Building the Kantorovich potential of four electrons on 8 sites of a triangular lattice

A finite lattice model has four electrons, at most one per site. Along two unit vectors at 60°, the sites are A (5,0), B (3,1), C (4,1), D (2,2), E (3,2), F (4,2), G (0,3), H (1,3):

         A
      B C
     D E F
  G H

The softened Coulomb pair energy 180/(r + 2) is rounded to w = 60, 48, 45, 39, 33, 32, 28 at squared distances r² = 1, 3, 4, 7, 12, 13, 19. The mean occupations are ρ = A 0.2, B 0.8, C 0.6, D 0.8, E 0.8, F 0.4, G 0.2, H 0.2. A plan is a mixture of configurations (lists of occupied sites) with these means, and V is the least mean repulsion of any plan. No quantum state with these occupations has less.

The pair energies are
   B  C  D  E  F  G  H
A 48 60 39 45 48 28 32
B    60 60 60 48 39 45
C       48 60 60 33 39
D          60 45 48 60
E             60 39 48
F                32 39
G                   60

Given any potential u on the sites, call a configuration's repulsion minus its sum of u its net energy. If c is the lowest of the 70 net energies, averaging gives V ≥ c + Σ u_i ρ_i. Start from the Fermi–Amaldi potential, 3/4 of Σ_{j≠i} w_ij ρ_j, rounded: u = A 130, B 133, C 139, D 129, E 137, F 137, G 113, H 135. The lowest is AFGH, with c = 239 − 130 − 137 − 113 − 135 = −276, so V ≥ −276 + 533 = 257.

If every lowest configuration has at most k electrons in a set S, but ρ(S) > k, raising u on S by δ gains δ(ρ(S) − k), until a fuller configuration ties. Each step scans many sets for an S with a large gain. It lists the configurations that are lowest, then one that ties with them soonest and its present net energy.
1. S = CDE has ρ = 2.2 but gets none from AFGH. ADFG has 1 there, at 240 − 130 − 129 − 137 − 113 = −269, so δ = 7. Now u = (130, 133, 146, 136, 144, 137, 113, 135), c = −276, V ≥ 272.4.
2. S = BDEF has ρ = 2.8 but gets at most 2 from ADFG, AFGH. ADEF has 3 there, at 297 − 130 − 136 − 144 − 137 = −250, so δ = 26. Now u = (130, 159, 146, 162, 170, 163, 113, 135), c = −328, V ≥ 293.2.
3. S = CE has ρ = 1.4 but gets at most 1 from ADEF, ADFG. CDEF has 2 there, at 333 − 146 − 162 − 170 − 163 = −308, so δ = 20. Now u = (130, 159, 166, 162, 190, 163, 113, 135), c = −348, V ≥ 301.2.
4. S = ABC has ρ = 1.6 but gets 1 from ADEF, CDEF, CEFG, CEFH. BCEH has 2 there, at 312 − 159 − 166 − 190 − 135 = −338, so δ = 10. Now u = (140, 169, 176, 162, 190, 163, 113, 135), c = −358, V ≥ 307.2.
5. S = BD has ρ = 1.6 but gets at most 1 from ADEF, BCEH, CDEF, CEFG, CEFH. BDEF has 2 there, at 333 − 169 − 162 − 190 − 163 = −351, so δ = 7. Now u = (140, 176, 176, 169, 190, 163, 113, 135), c = −365, V ≥ 311.4.
6. S = DGH has ρ = 1.2 but gets 1 from ADEF, BCEH, BDEF, CDEF. CDEG has 2 there, at 288 − 176 − 169 − 190 − 113 = −360, so δ = 5. Now u = (140, 176, 176, 174, 190, 163, 118, 140), c = −370, V ≥ 312.4.
7. S = ABCD has ρ = 2.4 but gets 2 from ADEF, BCEH, BDEF, CDEF, CDEG. ABDE has 3 there, at 312 − 140 − 176 − 174 − 190 = −368, so δ = 2. Now u = (142, 178, 178, 176, 190, 163, 118, 140), c = −374, V ≥ 313.2.

The lowest configurations can now be mixed into ρ, and such a plan attains the bound:
probability | configuration | repulsion | sum of u
0.2 | ABDE | 48 + 39 + 45 + 60 + 60 + 60 = 312 | 686
0.2 | BCDF | 60 + 60 + 48 + 48 + 60 + 45 = 321 | 695
0.2 | BCEH | 60 + 60 + 45 + 60 + 39 + 48 = 312 | 686
0.2 | BDEF | 60 + 60 + 48 + 60 + 45 + 60 = 333 | 707
0.2 | CDEG | 48 + 60 + 33 + 60 + 48 + 39 = 288 | 662
Hence V = 0.2·312 + 0.2·321 + 0.2·312 + 0.2·333 + 0.2·288 = 313.2, which is 41.92 below the mean field, Σ_{i<j} w_ij ρ_i ρ_j = 355.12. Relative to that 41.92, the gap was 134% initially, 48% after step 2, 14% after step 4 and 1.9% after step 6.

Other starting points would have given:
trial potential | u, rounded | lowest | V ≥ | gap
zero | 0, 0, 0, 0, 0, 0, 0, 0 | AFGH | 239 | 177%
the Hartree potential Σ_{j≠i} w_ij ρ_j | 173, 178, 185, 172, 182, 182, 151, 180 | ABFH | 257.2 | 134%
the potential of ρ less the one unit of charge nearest the site (its own first) | 127, 166, 161, 160, 170, 146, 110, 132 | ABEH, BCEH | 308.6 | 11%